Levels of a potential that changes its power, bounded by its classical partition function

In the continuum in three dimensions, H = −∇² + V(r) (ħ = 1, mass ½), with V(r) = 4r²/√(1 + r²). Bound the lowest level E for ℓ = 0, 1, 2, 4, 6, 8 and 9, from integrals of the Boltzmann factor e^(−tV). Errors, in brackets, are relative to the kinetic energy.

Bounds are rounded outwards (lower ones down, upper ones up). Errors come from the printed numbers, unless stated otherwise.

Dividing out r^ℓ makes each of these levels a ground state in D = 3 + 2ℓ dimensions. There the classical partition function is Z = cJ/t^(D/2), with J = ∫r^(D−1) e^(−tV) dr and c = 2^(1−D)/Γ(D/2). Golden–Thompson gives e^(−tE) ≤ Z for every t (Symanzik's bound). One can instead bound the kinetic energy by the density's entropy (log-Sobolev), and then use Gibbs' variational principle. That raises the bound to E ≥ (D ln(e/2) − ln Z)/t, which is exact for an oscillator. For comparison, Hardy's inequality gives E ≥ min[V + 0.25(D − 2)²/r²]. From above, ψ = e^(−tV/2) has the energy ⟨V⟩ + 0.25t²⟨V′²⟩, where V′ = 4r(2 + r²)/(1 + r²)^(3/2). Integrals are enclosed in interval arithmetic, and errors are measured from the middle of a validated node count's interval.

For ℓ = 0, D = 3, c = 1/(2√π) and 4.7988 < E < 4.7989, with a kinetic energy near 2.00.
- Hardy's inequality gives the minimum of V + 0.25/r², at r ≈ 0.53, so E ≥ 1.88 (146%).
- Symanzik, at t = 0.96: J ≈ 0.09838 and ln Z ≈ −3.523, so E ≥ 3.66 (57%).
- Log-Sobolev, at t = 0.76: J ≈ 0.15961, so tE is at least about 0.9206 + 2.6889, and E ≥ 4.749 (2.5%). Numerically, Gibbs' step causes 80% of the unrounded error.
- The trial state, at t = 0.75: ⟨V⟩ ≈ 2.851 and ⟨V′²⟩ ≈ 15.039, so E ≤ 4.97 (8.6%).

The log-Sobolev bound in the other sectors:
ℓ | c | t | J | ln Z | lower
1 | 1/(12√π) | 0.86 | 0.11970 | −4.8030 | 7.368 (2.4%)
2 | 1/(120√π) | 0.95 | 0.15189 | −7.0649 | 9.697 (2.1%)
4 | 1/(30240√π) | 1.1 | 0.70019 | −11.7699 | 13.768 (1.6%)
6 | 1/(17297280√π) | 1.2 | 11.246 | −16.1858 | 17.323 (1.2%)
8 | 1/(17643225600√π) | 1.3 | 324.41 | −20.8764 | 20.543 (0.96%)
9 | 1/(670442572800√π) | 1.37 | 1522.2 | −23.7812 | 22.062 (0.83%)

The other two lower bounds, the trial state's upper bound, and the true level with its uncertified kinetic energy:
ℓ | Hardy | Symanzik | trial state | E between | ⟨T⟩
1 | 5.07 (80%) | 5.75 (57%) | 7.69 (8.5%) | 7.4388 and 7.4389 | 2.95
2 | 7.74 (54%) | 7.63 (57%) | 10.06 (7.6%) | 9.7763 and 9.7764 | 3.74
4 | 12.17 (33%) | 10.96 (57%) | 14.15 (6.0%) | 13.8469 and 13.8470 | 5.05
6 | 15.92 (24%) | 13.88 (57%) | 17.67 (4.4%) | 17.3977 and 17.3978 | 6.19
8 | 19.26 (19%) | 16.53 (57%) | 20.86 (3.4%) | 20.6121 and 20.6122 | 7.21
9 | 20.82 (17%) | 17.77 (57%) | 22.36 (3.0%) | 22.1255 and 22.1256 | 7.70

Hardy beats Symanzik for ℓ = 2, 4, 6, 8 and 9, but never beats log-Sobolev here.